An electron around a charged core in a ring: local-energy bounds

In effective atomic units, H = −½∇² − 1/r acts in the 2D continuum region 0.5 < r < 1, with ψ = 0 on both walls. States go as e^(imφ). Bound E, the lowest level with m = 0, from both sides. Levels are counted within that sector.

Bounds, including intermediate ones, are rounded outwards (lower ones down, upper ones up). Gaps and shortfalls come from the printed numbers.

Since −1/r ≥ −2, and the lowest level without it is at least 19.5, E ≥ 17.50. Removing the walls at r = 0.5 and 1 lowers every level, to the Coulomb level n = 1/2, so E ≥ −1²/(2·0.5²) = −2.000. A share 0.32 of the kinetic energy holds −1/r above its level n = 1/2, −2/0.32. The other 0.68 sees the empty cavity, whose lowest level exceeds 19.5, so E ≥ 0.68·19.5 − 2/0.32 = 7.010.

Put r = 0.5 + ½x and write the radial function as f(x). On 0 < x < 1,
  Hf = [−(2 + 2x)f″ − 2f′ − 2f]/(1 + x).
The boundary conditions are f(0) = 0 and f(1) = 0. If f > 0 inside, E lies between the extremes of the local energy e = Hf/f (Barta). For e to stay finite, f needs f″(0) = −f′(0) and f″(1) = −½f′(1).

For f = a₀ + a₁x + a₂x² + a₃x³ + a₄x⁴ that means a₀ = 0, a₁ + 2a₂ = 0, a₀ + a₁ + a₂ + a₃ + a₄ = 0 and a₁ + 6a₂ + 15a₃ + 28a₄ = 0, so f = 26x − 13x² − 32x³ + 19x⁴ = x(1 − x)(26 + 13x − 19x²). Then e = (436 + 582x + 38x²)/(26 + 39x − 6x² − 19x³), which is least near x = 0.15 and greatest at x = 1, so 16.56 ≤ E ≤ 26.4.

Degree 5 allows:
  f = x(1 − x)(6 + 3x − 7x² + 2x³) = 6x − 3x² − 10x³ + 9x⁴ − 2x⁵,
  f′ = 6 − 6x − 30x² + 36x³ − 10x⁴,
  f″ = −6 − 60x + 108x² − 40x³,
  (1 + x)·Hf = 132x − 30x² − 188x³ + 82x⁴ + 4x⁵,
  e = (132 + 102x − 86x² − 4x³)/(6 + 9x − 4x² − 5x³ + 2x⁴).
Expand both polynomials in x^j(1 − x)^(4 − j):
j | numerator | denominator | ratio
0 | 132 | 6 | 22.00
1 | 630 | 33 | 19.09
2 | 1012 | 59 | 17.15
3 | 658 | 38 | 17.32
4 | 144 | 8 | 18.00
The denominators are positive, so f has no other zero and e is a weighted mean of the ratios. Rows 2 and 0 prove 17.15 ≤ E ≤ 22.00.

Degree 9 does better:
  f = x(1 − x)(546 + 273x − 462x² − 94x³ + 104x⁴ + 41x⁵ − 33x⁶ + 5x⁷) = 546x − 273x² − 735x³ + 368x⁴ + 198x⁵ − 63x⁶ − 74x⁷ + 38x⁸ − 5x⁹,
  f′ = 546 − 546x − 2205x² + 1472x³ + 990x⁴ − 378x⁵ − 518x⁶ + 304x⁷ − 45x⁸,
  f″ = −546 − 4410x + 4416x² + 3960x³ − 1890x⁴ − 3108x⁵ + 2128x⁶ − 360x⁷,
  (1 + x)·Hf = 9912x + 4944x² − 18226x³ − 6856x⁴ + 10356x⁵ + 3122x⁶ − 3996x⁷ + 734x⁸ + 10x⁹,
  e = (9912 + 14856x − 3370x² − 10226x³ + 130x⁴ + 3252x⁵ − 744x⁶ − 10x⁷)/(546 + 819x − 189x² − 556x³ + 10x⁴ + 145x⁵ + 8x⁶ − 28x⁷ + 5x⁸).
Expand both polynomials in x^j(1 − x)^(8 − j):
j | numerator | denominator | ratio
0 | 9912 | 546 | 18.15385
1 | 94152 | 5187 | 18.15153
2 | 378158 | 20832 | 18.15275
3 | 836602 | 46085 | 18.15346
4 | 1112250 | 61280 | 18.15029
5 | 909144 | 50086 | 18.15166
6 | 446494 | 24595 | 18.15385
7 | 120716 | 6650 | 18.15278
8 | 13800 | 760 | 18.15789
Rows 4 and 8, rounded outwards, prove 18.15029 ≤ E ≤ 18.15790. Subdivision sharpens that to 18.15206 ≤ E ≤ 18.15790, with e least near x = 0.49.

The next level in the sector is Δ ≈ 59.2 higher. Polynomials fitted to flatten e about a numerical solution's energy, checked exactly, give:
degree | lower | upper | gap/Δ | seconds
6 | 17.98 | 18.33 | 0.0059 | 0.008
8 | 18.1497 | 18.1553 | 9.5e-5 | 0.01
10 | 18.1524395 | 18.1524491 | 1.6e-7 | 0.02

At E ≈ 18.15 the eigenfunction's series begins x − 0.5x² − 1.35x³ + 0.673x⁴ + 0.367x⁵, and f/546 begins x − 0.5x² − 1.35x³ + 0.674x⁴ + 0.363x⁵. The printed f of degree 9 has ⟨r⟩ ≈ 0.7493, against 0.7493 for the eigenfunction (both uncertified). Its bounds are 9.9e-5 Δ apart, while its mean energy agrees with E to 1e-8 Δ. The comparison bounds fall short of the best upper bound by 0.011 Δ (potential's minimum), 0.34 Δ (free atom) and 0.19 Δ (shared kinetic energy).

The sector's lowest level of H + gr² is concave in g, with slope ⟨r²⟩. Local-energy bounds put it above 18.72178 at g = 1, above 17.58248 at g = −1 and below 18.15245 at g = 0. The two chords give 0.56933 ≤ ⟨r²⟩ ≤ 0.56997.